Kambe's coupling scheme for a Heisenberg magnet on a graph of seven sites and twelve bonds

Site i has spin sᵢ and spin vector Sᵢ (ħ = 1). Find the lowest eigenvalue E₀, and the fields h at which the magnetization jumps when −hΣᵢ Sᵢᶻ is added, for
  (a) H = 2S₁·S₂ + 5S₁·S₃ + 5S₁·S₄ + 3S₁·S₇ + 5S₂·S₃ + 5S₂·S₄ + 3S₂·S₇ + 6S₃·S₄ + 3S₃·S₇ + 3S₄·S₇ + 3S₅·S₇ + 3S₆·S₇, with all spins 1
  (b) H = 4S₁·S₂ + 3S₁·S₃ + 3S₁·S₄ + S₁·S₇ + 3S₂·S₃ + 3S₂·S₄ + S₂·S₇ − S₃·S₄ + S₃·S₇ + S₄·S₇ + S₅·S₇ + S₆·S₇, with all spins 1/2
  (c) H = 6S₁·S₂ + 5S₁·S₃ + 5S₁·S₄ + 3S₁·S₇ + 5S₂·S₃ + 5S₂·S₄ + 3S₂·S₇ + 4S₃·S₄ + 3S₃·S₇ + 3S₄·S₇ + 3S₅·S₇ + 3S₆·S₇, with all spins 1

(a) Let A = S₁ + S₂, B = S₃ + S₄, C = A + B, D = S₅ + S₆, F = C + D, S = F + S₇. Then
  H = 2S₁·S₂ + 6S₃·S₄ + 5A·B + 3F·S₇ = −(3/2)A² + (1/2)B² + (5/2)C² − (3/2)F² + (3/2)S² − 19.
These squares commute, a group of spin p has the square p(p + 1), and only the triangle rule ties their spins. For each spin of each group, keep the least sum of the terms within it, with the spins of its two parts that reach it:
  For A, spin 0 gives 0; 1 gives −3; 2 gives −9
  For B, spin 0 gives 0; 1 gives 1; 2 gives 3
  For C, spin 0 from (2, 2) gives −9 + 3 = −6; 1 from (2, 1) gives −9 + 1 + 5 = −3; 2 from (2, 0) gives −9 + 15 = 6; 3 from (2, 1) gives −9 + 1 + 30 = 22; 4 from (2, 2) gives −9 + 3 + 50 = 44
  For D, spin 0 gives 0; 1 gives 0; 2 gives 0
  For F, spin 0 from (0, 0) gives −6; 1 from (0, 1) gives −6 − 3 = −9; 2 from (0, 2) gives −6 − 9 = −15; 3 from (1, 2) gives −3 − 18 = −21; 4 from (2, 2) gives 6 − 30 = −24; 5 from (3, 2) gives 22 − 45 = −23; 6 from (4, 2) gives 44 − 63 = −19
  For S, spin 0 from (1, 1) gives −9; 1 from (2, 1) gives −15 + 3 = −12; 2 from (3, 1) gives −21 + 9 = −12; 3 from (4, 1) gives −24 + 18 = −6; 4 from (4, 1) gives −24 + 30 = 6; 5 from (4, 1) gives −24 + 45 = 21; 6 from (5, 1) gives −23 + 63 = 40; 7 from (6, 1) gives −19 + 84 = 65

So E₀ = −12 − 19 = −31, at total spin 1 or 2. Minimizing each square separately would give −91, 194% too low. The slopes of the lower convex hull of the last line are the fields: the magnetization jumps to 3 at h = 6, to 4 at h = 12, to 5 at h = 15, to 6 at h = 19 and to 7 at h = 25.

(b) With the same groups,
  H = 4S₁·S₂ − S₃·S₄ + 3A·B + F·S₇ = (1/2)A² − 2B² + (3/2)C² − (1/2)F² + (1/2)S² − 21/8.
The least partial sums are
  For A, spin 0 gives 0; 1 gives 1
  For B, spin 0 gives 0; 1 gives −4
  For C, spin 0 from (1, 1) gives 1 − 4 = −3; 1 from (0, 1) gives −4 + 3 = −1; 2 from (1, 1) gives 1 − 4 + 9 = 6
  For D, spin 0 gives 0; 1 gives 0
  For F, spin 0 from (0, 0) gives −3; 1 from (0, 1) gives −3 − 1 = −4; 2 from (1, 1) gives −1 − 3 = −4; 3 from (2, 1) gives 6 − 6 = 0
  For S, spin 1/2 from (1, 1/2) gives −4 + 3/8 = −29/8; 3/2 from (1, 1/2) gives −4 + 15/8 = −17/8; 5/2 from (2, 1/2) gives −4 + 35/8 = 3/8; 7/2 from (3, 1/2) gives 63/8

So E₀ = −29/8 − 21/8 = −25/4, at total spin 1/2. Minimizing each square separately would give −49/4, 96% too low. The magnetization jumps to 3/2 at h = 3/2, to 5/2 at h = 5/2 and to 7/2 at h = 15/2.

(c) With the same groups,
  H = 6S₁·S₂ + 4S₃·S₄ + 5A·B + 3F·S₇ = (1/2)A² − (1/2)B² + (5/2)C² − (3/2)F² + (3/2)S² − 23.
The least partial sums are
  For A, spin 0 gives 0; 1 gives 1; 2 gives 3
  For B, spin 0 gives 0; 1 gives −1; 2 gives −3
  For C, spin 0 from (0, 0) gives 0; 1 from (1, 2) gives 1 − 3 + 5 = 3; 2 from (0, 2) gives −3 + 15 = 12; 3 from (1, 2) gives 1 − 3 + 30 = 28; 4 from (2, 2) gives 3 − 3 + 50 = 50
  For D, spin 0 gives 0; 1 gives 0; 2 gives 0
  For F, spin 0 from (0, 0) gives 0; 1 from (0, 1) gives −3; 2 from (0, 2) gives −9; 3 from (1, 2) gives 3 − 18 = −15; 4 from (2, 2) gives 12 − 30 = −18; 5 from (3, 2) gives 28 − 45 = −17; 6 from (4, 2) gives 50 − 63 = −13
  For S, spin 0 from (1, 1) gives −3; 1 from (2, 1) gives −9 + 3 = −6; 2 from (3, 1) gives −15 + 9 = −6; 3 from (4, 1) gives −18 + 18 = 0; 4 from (4, 1) gives −18 + 30 = 12; 5 from (4, 1) gives −18 + 45 = 27; 6 from (5, 1) gives −17 + 63 = 46; 7 from (6, 1) gives −13 + 84 = 71

So E₀ = −6 − 23 = −29, at total spin 1 or 2. Minimizing each square separately would give −89, 207% too low. The magnetization jumps to 3 at h = 6, to 4 at h = 12, to 5 at h = 15, to 6 at h = 19 and to 7 at h = 25.